Covering a molecule with small reduced density matrices: 11 electrons in 8 orbitals of NC···F···OCH₃ with F 2.02 Å from C2 and 1.46 Å from O

The reacting complex NC···F···OCH₃, with F 2.02 Å from C2 and 1.46 Å from O, in a straight line. Its heavy atoms lie in the xy plane. Bond lengths in Å: C2–N 1.14. We keep 11 electrons in 8 localized ROHF/6-31G* orbitals of the doublet, and freeze the other 28. Filled in the mean field: 1 = σ(F–O), 2 = p(F), 3 = sp(N), 4 = πz(C2–N), 5 = pz(O). Half filled: 6 = sp(C2). Empty: 7 = σ*(F–O), 8 = πz*(C2–N).

H = Σ h_pq E_pq + ½ Σ (pq|rs)(E_pq E_rs − δ_qr E_ps), where E_pq = a_p†a_q + b_p†b_q, and a and b annihilate up and down electrons. Our bounds are for this finite model, defined by these rounded integrals, with h_pq = h_qp, (pq|rs) = (qp|rs) = (rs|pq) and all others zero. Repulsion integrals under 4 were replaced by their mean field. All energies are in millihartree.
h11 = −4795, h22 = −4567, h33 = −3411, h44 = −3371, h55 = −3716, h66 = −3533, h77 = −4055, h88 = −3072, h13 = 19, h16 = −68, h17 = −349, h26 = −4, h27 = −5, h36 = 77, h37 = 6, h45 = 1, h48 = 50, h58 = −6, h67 = 36
(11|11) = 736, (11|22) = 664, (11|33) = 138, (11|44) = 175, (11|55) = 503, (11|66) = 278, (11|77) = 677, (11|88) = 191, (22|22) = 910, (22|33) = 153, (22|44) = 197, (22|55) = 330, (22|66) = 313, (22|77) = 576, (22|88) = 216, (33|33) = 744, (33|44) = 487, (33|55) = 107, (33|66) = 307, (33|77) = 130, (33|88) = 498, (44|44) = 541, (44|55) = 128, (44|66) = 424, (44|77) = 163, (44|88) = 532, (55|55) = 802, (55|66) = 188, (55|77) = 610, (55|88) = 135, (66|66) = 630, (66|77) = 258, (66|88) = 474, (77|77) = 715, (77|88) = 177, (88|88) = 556
(12|12) = 37, (15|15) = 18, (16|16) = 24, (17|17) = 226, (26|26) = 4, (27|27) = 23, (34|34) = 43, (36|36) = 24, (38|38) = 62, (46|46) = 23, (48|48) = 152, (57|57) = 30, (67|67) = 26, (68|68) = 46
(11|13) = −11, (11|16) = 60, (11|17) = 96, (11|36) = −23, (11|48) = 34, (11|67) = −31, (22|13) = −7, (22|16) = 30, (22|17) = 231, (22|26) = 4, (22|27) = 5, (22|36) = −26, (22|37) = −5, (22|48) = 41, (22|67) = 11, (33|16) = −23, (33|17) = 15, (33|36) = 78, (33|48) = −165, (33|67) = 27, (44|13) = 6, (44|16) = −39, (44|17) = 23, (44|36) = 8, (44|37) = −4, (44|48) = −40, (44|67) = 44, (55|13) = −10, (55|16) = 70, (55|17) = −167, (55|36) = −13, (55|37) = 9, (55|48) = 18, (55|58) = 6, (55|67) = −81, (66|13) = 10, (66|16) = −65, (66|17) = 44, (66|36) = −52, (66|37) = −10, (66|48) = 103, (66|67) = 66, (77|13) = −12, (77|16) = 69, (77|17) = −6, (77|36) = −20, (77|37) = 4, (77|48) = 30, (77|58) = 4, (77|67) = −54, (88|13) = 7, (88|16) = −45, (88|17) = 28, (88|37) = −5, (88|48) = −20, (88|67) = 51
(12|27) = 27, (13|16) = −4, (14|68) = −4, (15|56) = 5, (15|57) = −22, (16|17) = −18, (16|36) = 7, (16|48) = −15, (16|67) = −20, (17|36) = −5, (17|37) = −7, (17|48) = 8, (17|67) = 45, (18|46) = −4, (18|68) = −7, (34|38) = −46, (34|68) = −6, (36|48) = −44, (36|67) = −6, (37|48) = −5, (38|46) = −10, (38|68) = −13, (46|68) = 28, (46|78) = 4, (47|68) = 5, (48|67) = 15, (56|57) = −6, (68|78) = 7

We want to raise a lower bound on the energy E of the lowest doublet by treating small clusters of orbitals exactly. Which clusters should they be, and how much does it matter that they agree where they overlap? The variational 2-RDM (two-electron reduced density matrix) lower bound, or bootstrap, is a semidefinite program. Its unknowns are the one- and two-body moments (expectation values), and it minimizes ⟨H⟩ under conditions that the true state meets. The moments that it finds, the minimizer, need not be those of any state. They can be taken real, and averaged over spin rotations and the changes of orbitals' signs that leave H unchanged. For an open shell, averaging over rotations makes the program smaller but the bound weaker. We start with the sum rules ⟨N⟩ = 11, ⟨E_pq N⟩ = 11⟨E_pq⟩ and ⟨S²⟩ = ¾, and with ⟨O†O⟩ ≥ 0 for every O that removes two electrons (the P condition), adds two (Q) or moves one (G). At each step we try several further conditions, and keep the cheapest that gains at least half as much as the best.

For orbital 1, say, α1 = a1†a1, β1 = b1†b1, α1′ = 1 − α1, n1 = E11, m1 = 2 − n1, q1 = n1 − 1, S1 is its spin, and z1, s1 and d1 project on zero, single and double occupation. A configuration lists the number of electrons in each orbital. The upper bound comes from a truncated configuration-interaction (CI) trial state, here multireference CISD (up to two electrons moved from 22222100, 22202102 or 02222120), at −25321.013. Its main configurations, with their weights rounded down, are 22222100 92.1%, 22202102 2.5%, 02222120 2.4%, 22212101 1.1%, 22112201 0.43%, 12222110 0.28%. We build several such states with the help of full CI, which is affordable here, and pick one with a small error. Full CI also guides the search, by showing how much is left to gain. Numbers are computed in floating point unless they are called proved. Proved bounds are rounded outwards. Unproved energies and gains can be off by 1 in their last digit, as we round them so that they add up. Working uses the printed numbers, an expectation value given without working uses the unrounded moments, and a 0 may be a small number rounded.

Step 1. P, Q and G give −25329.271, which leaves a gap of 8.258. We show a few of the moments, rounded, in units of 10⁻⁴. We mostly pick ones that differ a lot from the trial state's, or that a test below depends on.
moment | meaning | trial state | minimizer
d8 | πz*(C2–N) doubly occupied | 287 | 390
q6 | excess electrons in sp(C2) | 51 | 307
s6 | sp(C2) singly occupied | 9896 | 9674
m3n8 | holes in sp(N) times electrons in πz*(C2–N) | 120 | 229
m4n8 | holes in πz(C2–N) times electrons in πz*(C2–N) | 1231 | 1474
E84 | an electron from πz(C2–N) to πz*(C2–N) | 66 | 32
E64E86 | electrons from πz(C2–N) to sp(C2) and from sp(C2) to πz*(C2–N) | −1481 | −1840
Against the trial state, the minimizer changes the terms of H that move no electrons by +13.14. Among the others, it saves most on moving an electron from πz(C2–N) to πz*(C2–N) (−4.83), then an electron from sp(C2) to σ*(F–O) (−3.13), then a pair from πz(C2–N) to πz*(C2–N) (−2.64).

Erdahl's T1 condition is ⟨O†O + OO†⟩ ≥ 0 for any sum O of products of three annihilators. The three-body terms cancel. T2 is like T1, but for products of a creator followed by two annihilators. The negative eigenvalues of the whole T1 matrix, over spin orbitals, add up to −1813 in those units, with most weight on products of the orbitals 468 (19%), 167 (17%), 348 (11%) and 448 (9%). Those of T2 add up to −7285, led by 8†68 (9%), 8†48 (9%), 7†67 (5%) and 6†48 (5%).

To find the numbered tests, we scan thousands of simple inequalities at the minimizer, and pick a few that it breaks, favouring short ones with a large estimated gain.

(1) This tests the amplitude for moving an electron from πz(C2–N) to πz*(C2–N) with the T2 operators u = b8†a4a8 and v = b6†a6a8, writing (u,v) for ⟨u†v + vu†⟩.
(u,u) = ⟨α4α8β8′ + α4′α8′β8⟩ = ⟨½ n8 − d8 + ⅔ S4·S8⟩ = ½(798) − 390 + ⅔(−26) ≈ −8.3, which is already impossible
(v,v) = ⟨α6β6′α8 + α6′β6α8′⟩ = ⟨½ s6 + ⅔ S6·S8⟩ = ½(9674) + ⅔(−49) ≈ 4804
(u,v) = ⟨−a6†b8†b6a4⟩ = ⟨−⅙ E84 − ⅙ E84q6 − ⅓ E64E86⟩ = −⅙(32) − ⅙(−141) − ⅓(−1840) = 631.5
For O = 9u − v, (O,O) = 81(−8.3) + 4804 − 18(631.5) ≈ −7235, which is impossible. The trial state gives 2380.

(2) X = m3 + m4 − n8, or 4 less the electrons in sp(N), πz(C2–N) and πz*(C2–N), takes integer values, so X² ≥ X.
⟨X⟩ = ⟨m3 + m4 − n8⟩ = 188 + 911 − 798 = 301
⟨X²⟩ = ⟨m3 + m4 + n8 + 2 z3 + 2 z4 + 2 d8 + 2 m3m4 − 2 m3n8 − 2 m4n8⟩ = 188 + 911 + 798 + 2(29) + 2(318) + 2(390) + 2(95) − 2(229) − 2(1474) = 155
⟨½X(X − 1)⟩ = ½(155) − ½(301) = −73, which is impossible. The trial state gives 4.2.

We can ask that a few orbitals have a positive reduced density matrix, with only the electron numbers and spins that the other orbitals can complete. Its higher moments are new unknowns, shared with any other condition on those orbitals.
A condition's cost is its number of Lagrange multipliers: one for an equation or inequality, and r(r + 1)/2 for each spin block with r rows, which makes 6304 for P, Q and G. Its least eigenvalue is that of its matrix at the current minimizer, in the moments' units, with a row for each distinct product of operators. Its gain is the rise in the bound when we add it and solve again. A density matrix has a row for each allowed state. Higher moments are chosen to make the least eigenvalue as large as possible, even where kept conditions share them.
We rank the small sets of orbitals by an estimate of their gain, and try the leading ones and a few others. Once we have kept two sets of four orbitals, we rank only sets of three, and try a set of four only if a test points to it or it was a runner-up in the last step.
condition | cost | least eigenvalue | gain
density matrix of {1,4,7} | 104 | −4.3 | 0.040
density matrix of {1,6,7} | 104 | −9.1 | 1.391
density matrix of {3,4,8} | 104 | −2.9 | 1.081
density matrix of {3,6,8} | 104 | −3.2 | 0.725
density matrix of {4,6,8} | 104 | −12 | 2.946
density matrix of {3,4,6,8} | 847 | −3.8 | 3.819
density matrix of {4,6,7,8} | 847 | −4.3 | 4.412
We keep the density matrix of {4,6,8}, and the gap falls to 5.312.

T2′ extends T2 by letting each of its two squares add its own single annihilators, on any of the same orbitals, to O. Braces limit O to some orbitals. Doublet or quartet limits O to that spin. Three-positivity is ⟨O†O⟩ ≥ 0 for every O with terms of degree one and three, with the three-body moments as new unknowns.
How much of that density matrix was needed? Each of these follows from it, and is tried in its place.
condition | cost | least eigenvalue | gain | part of its gain
T1 on {4,6,8} | 37 | −115 | 1.361 | 46%
quartet T2 on {4,6,8} | 45 | −91 | 1.645 | 56%
density matrices of {4,6}, {4,8} and {6,8} | 45 | −9.4 | 0.195 | 7%
T2′ on {4,6,8} | 606 | −165 | 2.465 | 84%
T1 on {4,6,8} plus T2′ on {4,6,8} | 643 | – | 2.526 | 86%
three-positivity on {4,6,8} | 1094 | −116 | 2.861 | 97%

Step 2.
moment | meaning | trial state | minimizer
m4n7 | holes in πz(C2–N) times electrons in σ*(F–O) | 45 | 600
n7n8 | electrons in σ*(F–O) times electrons in πz*(C2–N) | 47 | 629
S1·S8 | spin correlation of σ(F–O) and πz*(C2–N) | 0 | 46
S6·S7 | spin correlation of sp(C2) and σ*(F–O) | −1 | −102
E76 | an electron from sp(C2) to σ*(F–O) | −181 | −381

(3) An odd number of electrons in σ(F–O), pz(O), sp(C2) and σ*(F–O) leaves a net spin. With Y = m1 + m5 − q6 − n7 and T = S1 + S5 + S6 + S7, Y + 2Tz is odd, so its square is at least 1, and averaging over rotations gives 3Y² + 4T² ≥ 3.
⟨Y²⟩ = ⟨1 + m1 + m5 + n7 + 2 z1 + 2 z5 − s6 + 2 d7 + 2 m1m5 − 2 m1q6 − 2 m1n7 − 2 m5q6 − 2 m5n7 + 2 q6n7⟩ = 150
⟨T²⟩ = ⟨¾ s1 + ¾ s5 + ¾ s6 + ¾ s7 + 2 S1·S5 + 2 S1·S6 + 2 S1·S7 + 2 S5·S6 + 2 S5·S7 + 2 S6·S7⟩ = 7171
⟨3Y² + 4T² − 3⟩ = 3(150) + 4(7171) − 30000 = −866, which is impossible. The trial state gives 33.

(4) The spin of πz*(C2–N) can couple to σ(F–O) only while that holds one electron, and S1·S8 is −¾ in a singlet and ¼ in a triplet. So S1·S8 ≤ ¼ s1.
⟨¼ s1 − S1·S8⟩ = ¼(53) − 46 ≈ −33, which is impossible. The trial state gives 13.

An independent density matrix keeps its higher moments to itself, which matters only if it has two or more orbitals in common with another.
condition | cost | least eigenvalue | gain if independent | gain
density matrix of {1,8} | 15 | −16 | – | 0.049
density matrix of {1,2,6} | 104 | −0.07 | – | 0.008
density matrix of {1,6,7} | 104 | −8.2 | – | 1.440
density matrix of {3,6,7} | 104 | −4.8 | – | 0.387
density matrix of {4,6,7} | 104 | −5.7 | 0.428 | 0.429
density matrix of {1,2,6,7} | 847 | −2.4 | – | 1.530
density matrix of {1,3,6,7} | 847 | −2.5 | – | 1.729
density matrix of {1,5,6,7} | 847 | −2.4 | – | 1.602
density matrix of {3,4,6,8} | 847 | −0.93 | 0.873 | 0.873
density matrix of {4,6,7,8} | 847 | −4.6 | 1.466 | 1.466
We keep the density matrix of {1,6,7}, and the gap falls to 3.872.

Step 3.
moment | meaning | trial state | minimizer
m1n8 | holes in σ(F–O) times electrons in πz*(C2–N) | 45 | 624
m3n8 | holes in sp(N) times electrons in πz*(C2–N) | 120 | 180
m4n8 | holes in πz(C2–N) times electrons in πz*(C2–N) | 1231 | 1347
n7n8 | electrons in σ*(F–O) times electrons in πz*(C2–N) | 47 | 701
E76 | an electron from sp(C2) to σ*(F–O) | −181 | −253

The negative eigenvalues of T1 add up to −1277, led by 167 (11%), 468 (9%), 178 (9%) and 448 (6%). Those of T2 add up to −6832, led by 8†48 (5%), 6†48 (4%), 4†48 (4%) and 8†68 (4%).

(5) An odd number of electrons in sp(N), πz(C2–N), sp(C2) and πz*(C2–N) leaves a net spin. With Y = m3 + m4 − q6 − n8 and T = S3 + S4 + S6 + S8, Y + 2Tz is odd, so 3Y² + 4T² ≥ 3.
⟨Y²⟩ = ⟨1 + m3 + m4 + n8 + 2 z3 + 2 z4 − s6 + 2 d8 + 2 m3m4 − 2 m3q6 − 2 m3n8 − 2 m4q6 − 2 m4n8 + 2 q6n8⟩ = 48
⟨T²⟩ = ⟨¾ s3 + ¾ s4 + ¾ s6 + ¾ s8 + 2 S3·S4 + 2 S3·S6 + 2 S3·S8 + 2 S4·S6 + 2 S4·S8 + 2 S6·S8⟩ = 7399
⟨3Y² + 4T² − 3⟩ = 3(48) + 4(7399) − 30000 = −260, which is impossible. The trial state gives 21.7.

condition | cost | least eigenvalue | gain if independent | gain
density matrix of {1,4,7} | 104 | −6.3 | 0.102 | 0.112
density matrix of {1,7,8} | 104 | −8.3 | 0.172 | 0.199
density matrix of {2,3,6} | 104 | 0 | – | 0.000
density matrix of {4,6,7} | 104 | −2.7 | 0.021 | 0.044
density matrix of {1,3,6,7} | 847 | −0.84 | 0.289 | 0.289
density matrix of {1,5,6,7} | 847 | −0.28 | 0.162 | 0.162
density matrix of {3,4,6,8} | 847 | −0.66 | 0.591 | 0.591
density matrix of {4,6,7,8} | 847 | −3.9 | 0.999 | 1.107
The last addition has cut the gain of the density matrix of {4,6,7} from 0.429 to 0.044. We keep the density matrix of {4,6,7,8}, and the gap falls to 2.765.

Step 4.
moment | meaning | trial state | minimizer
m1n8 | holes in σ(F–O) times electrons in πz*(C2–N) | 45 | 202
m4n7 | holes in πz(C2–N) times electrons in σ*(F–O) | 45 | 175
n7n8 | electrons in σ*(F–O) times electrons in πz*(C2–N) | 47 | 263
E76 | an electron from sp(C2) to σ*(F–O) | −181 | −240
E63E84 | electrons from sp(N) to sp(C2) and from πz(C2–N) to πz*(C2–N) | 889 | 1012
Against the trial state, the minimizer changes the terms of H that move no electrons by +5.31. Among the others, it saves most on moving two electrons from sp(N) and πz(C2–N) to sp(C2) and πz*(C2–N) (−1.14), then an electron from sp(C2) to σ*(F–O) (−1.06), then two electrons from σ(F–O) and πz(C2–N) to sp(C2) and πz*(C2–N) (−0.98).

condition | cost | least eigenvalue | gain if independent | gain
density matrix of {1,3,7} | 104 | −0.73 | 0.031 | 0.047
density matrix of {1,4,6} | 104 | −2.2 | 0.049 | 0.097
density matrix of {1,7,8} | 104 | −0.53 | 0.014 | 0.047
density matrix of {3,6,7} | 104 | −0.77 | 0.007 | 0.017
density matrix of {4,5,8} | 104 | 0 | 0.000 | 0.003
density matrix of {1,4,6,8} | 847 | −1.5 | 0.413 | 0.545
density matrix of {3,4,6,8} | 847 | −0.40 | 0.409 | 0.525
We keep the density matrix of {1,4,6,8}, and the gap falls to 2.220.

Step 5.
moment | meaning | trial state | minimizer
q6 | excess electrons in sp(C2) | 51 | 105
s6 | sp(C2) singly occupied | 9896 | 9836
n7n8 | electrons in σ*(F–O) times electrons in πz*(C2–N) | 47 | 196
E76 | an electron from sp(C2) to σ*(F–O) | −181 | −232
E63E84 | electrons from sp(N) to sp(C2) and from πz(C2–N) to πz*(C2–N) | 889 | 1018

The negative eigenvalues of T1 add up to −194, led by 468 (12%), 668 (12%), 167 (11%) and 388 (10%). Those of T2 add up to −1169, led by 7†67 (5%), 3†17 (5%), 1†17 (4%) and 3†36 (4%).

condition | cost | least eigenvalue | gain if independent | gain
density matrix of {1,2,8} | 104 | −0.07 | 0.000 | 0.000
density matrix of {1,3,7} | 104 | −0.76 | 0.033 | 0.049
density matrix of {2,4,5} | 104 | −0.23 | – | 0.004
density matrix of {2,4,8} | 104 | −0.26 | 0.004 | 0.007
density matrix of {3,4,6,8} | 847 | −0.40 | 0.518 | 0.579
We keep the density matrix of {3,4,6,8}, and the gap falls to 1.641.

These five additions cost 2749. Leaving out each addition in turn would lose 0.000, 1.239, 0.739, 0.599 and 0.579. So the density matrix of {4,6,8} could now be dropped. For comparison, P, Q and G would leave 3.436 with all of T1 at a cost of 15792, or 0.324 with all of T2′ at a cost of 164856.

For the member of the multiplet with Sz = S, which S₊ annihilates, instead of the average over rotations, P, Q and G alone would cost 18200 and leave an energy gap of 2.457.

For the conditions that we kept, the Lagrange multipliers write H as a constant plus terms with nonnegative expectation values (a sum-of-squares certificate, too long to print). Rounding them and the trial state, checking in exact arithmetic and rounding the result outwards proves −25322.654 ≤ E ≤ −25321.013.
Evaluating the certificate in the trial state shows where the remaining gap is, rounded so as to add up: 0.123 in P, 0.287 in Q, 0.719 in G, 0.146 in the density matrix of {1,6,7}, 0.105 in the density matrix of {4,6,7,8}, 0.139 in the density matrix of {1,4,6,8} and 0.122 in the density matrix of {3,4,6,8}. The other condition has under 0.001. Full CI gives −25321.133, so 0.120 of the gap is the trial state's own error.